Anticommuting sets for a compass model in a field on an infinite strip of fused hexagons

Each site has a spin ½ with Pauli matrices X, Y, Z, and a string is a product of these. H is the sum of h over all shifts of the site numbers by multiples of 4. Enclose the ground-state energy per cell, e₀, for
  (a) h = 3Z₁Z₂ + 3X₁X₃ + 3X₂X₄ − Y₃Y₅ − Y₄Y₆ − Y₁ − Y₂ − Y₃ − Y₄
  (b) h = −4X₁X₂ − 2Y₁Y₃ − 4Y₂Y₄ − 4Z₃Z₅ − 2Z₄Z₆ − 2Y₁ − Y₂ − 2Y₃ − Y₄

Bounds are rounded outwards (lower ones down, upper ones up). Percentages come from the rounded numbers as printed.

(a) Giving each term its own lowest eigenvalue, e₀ ≥ −15. After averaging the state over shifts, a string and its shifts have the same mean. These terms anticommute:
  Z₁Z₂ with X₁X₃, X₂X₄, Y₁, Y₂
  X₁X₃ with Y₃Y₅, Y₁, Y₃
  X₂X₄ with Y₄Y₆, Y₂, Y₄
  Y₃Y₅ with Z₅Z₆, X₅X₇
  Y₄Y₆ with Z₅Z₆, X₆X₈
A sum Σ aP of mutually anticommuting strings squares to Σ a², so it is at least −√(Σ a²). Splitting the terms into such groups,
  3Z₁Z₂ − Y₂ + 3X₂X₄ ≥ −√(9 + 1 + 9) = −√19
  3X₁X₃ − Y₃ ≥ −√(9 + 1) = −√10
  −Y₁ − Y₄ − Y₃Y₅ − Y₄Y₆ ≥ −4 (term by term)
and e₀ ≥ −4 − √10 − √19 ≥ −11.5212.

Putting a = ⟨P⟩ gives Σ⟨P⟩² ≤ 1 on any such set. These inequalities can be added with weights, even where the sets overlap. The weighted sets
  4 × {Z₁Z₂, X₁X₃, Y₁}
  3 × {X₁X₃, Y₃}
  4 × {Z₁Z₂, X₂X₄, Y₂}
  3 × {X₂X₄, Y₄}
  4 × {Y₃Y₅, Z₅Z₆, X₅X₇}
  4 × {Y₄Y₆, Z₅Z₆, X₆X₈}
add up to 16⟨Z₁Z₂⟩² + 11⟨X₁X₃⟩² + 11⟨X₂X₄⟩² + 4⟨Y₃Y₅⟩² + 4⟨Y₄Y₆⟩² + 4⟨Y₁⟩² + 4⟨Y₂⟩² + 3⟨Y₃⟩² + 3⟨Y₄⟩² ≤ 22. By Cauchy–Schwarz, with each squared coupling divided by its coefficient in that sum,
  ⟨h⟩² ≤ 22·(9/16 + 9/11 + 9/11 + 1/4 + 1/4 + 1/4 + 1/4 + 1/3 + 1/3) = 2041/24,
so e₀ ≥ −9.2219.

For an upper bound, start from the state with Y₁ = Y₂ = Y₃ = Y₄ = 1, repeated every four sites. With c = cos θ and s = sin θ, U = exp(iθG/2) has U†PU = cP + i·sPG if P anticommutes with G. Apply U, with all its repeats, in turn for
  G = Z₂X₄, c₁ = 4/5, s₁ = −3/5
  G = X₁Z₃, c₂ = 4/5, s₂ = −3/5
  G = X₁Z₂, c₃ = 15/17, s₃ = 8/17
Only products of the fixed strings have nonzero means in the starting state, so ⟨Z₁Z₂⟩ = −c₂s₃ = −32/85, ⟨X₁X₃⟩ = s₂ = −3/5, ⟨X₂X₄⟩ = s₁c₃ = −9/17, ⟨Y₃Y₅⟩ = c₂²c₃ = 48/85, ⟨Y₄Y₆⟩ = c₁²c₃ = 48/85, ⟨Y₁⟩ = c₂c₃ = 12/17, ⟨Y₂⟩ = c₁c₃ = 12/17, ⟨Y₃⟩ = c₂ = 4/5, ⟨Y₄⟩ = c₁ = 4/5. This gives ⟨h⟩ = 3·(−32/85) + 3·(−3/5) + 3·(−9/17) − 48/85 − 48/85 − 12/17 − 12/17 − 4/5 − 4/5 = −736/85 ≤ −8.6588.

Hence −9.2219 ≤ e₀ ≤ −8.6588, a gap of 6.5% of the trial energy's depth below the spectrum's mean (at 0). A ring of 12 sites gives −8.837 (uncertified).

(b) Term by term, e₀ ≥ −22. These terms anticommute:
  X₁X₂ with Y₁Y₃, Y₂Y₄, Y₁, Y₂
  Y₁Y₃ with Z₃Z₅
  Y₂Y₄ with Z₄Z₆
  Z₃Z₅ with Y₃, X₅X₆, Y₅Y₇, Y₅
  Z₄Z₆ with Y₄, X₅X₆, Y₆Y₈, Y₆
Grouping the terms,
  −2Y₁Y₃ − 4Z₃Z₅ ≥ −√(4 + 16) = −2√5
  −4X₅X₆ − 2Z₄Z₆ − 4Y₆Y₈ ≥ −√(16 + 4 + 16) = −6
  −2Y₁ − Y₂ − 2Y₃ − Y₄ ≥ −6 (term by term)
and e₀ ≥ −12 − 2√5 ≥ −16.4722.

The weighted sets
  2 × {Z₃Z₅, Y₃}
  2 × {Z₃Z₅, X₅X₆, Y₅}
  1 × {Z₄Z₆, Y₄}
  1 × {Z₄Z₆, X₅X₆, Y₆}
  2 × {Z₃Z₅, X₅X₆, Y₅Y₇}
  4 × {Z₄Z₆, X₅X₆, Y₆Y₈}
add up to 9⟨X₁X₂⟩² + 2⟨Y₁Y₃⟩² + 4⟨Y₂Y₄⟩² + 6⟨Z₃Z₅⟩² + 6⟨Z₄Z₆⟩² + 2⟨Y₁⟩² + ⟨Y₂⟩² + 2⟨Y₃⟩² + ⟨Y₄⟩² ≤ 12. By Cauchy–Schwarz,
  ⟨h⟩² ≤ 12·(16/9 + 4/2 + 16/4 + 16/6 + 4/6 + 4/2 + 1 + 4/2 + 1) = 616/3,
so e₀ ≥ −14.3295.

For an upper bound, start from the uniform mixture with Y₁ = Y₂ = Y₃ = Y₂Y₄ = 1, repeated every four sites. Apply U, with all its repeats, in turn for
  G = X₃Z₅, c₁ = 15/17, s₁ = −8/17
  G = X₁Z₂, c₂ = 12/13, s₂ = 5/13
  G = Z₄X₆, c₃ = 40/41, s₃ = −9/41
Then ⟨X₁X₂⟩ = s₂ = 5/13, ⟨Y₁Y₃⟩ = c₁²c₂ = 2700/3757, ⟨Y₂Y₄⟩ = c₂c₃² = 19200/21853, ⟨Z₃Z₅⟩ = −s₁c₂ = 96/221, ⟨Z₄Z₆⟩ = −c₂s₃ = 108/533, ⟨Y₁⟩ = c₁c₂ = 180/221, ⟨Y₂⟩ = c₂c₃ = 480/533, ⟨Y₃⟩ = c₁ = 15/17, ⟨Y₄⟩ = c₃ = 40/41. This gives ⟨h⟩ = −4·(5/13) − 2·(2700/3757) − 4·(19200/21853) − 4·(96/221) − 2·(108/533) − 2·(180/221) − 480/533 − 2·(15/17) − 40/41 ≤ −13.9028.

Hence −14.3295 ≤ e₀ ≤ −13.9028, a gap of 3.1% of the trial energy's depth below the spectrum's mean (at 0). A ring of 12 sites gives −13.955.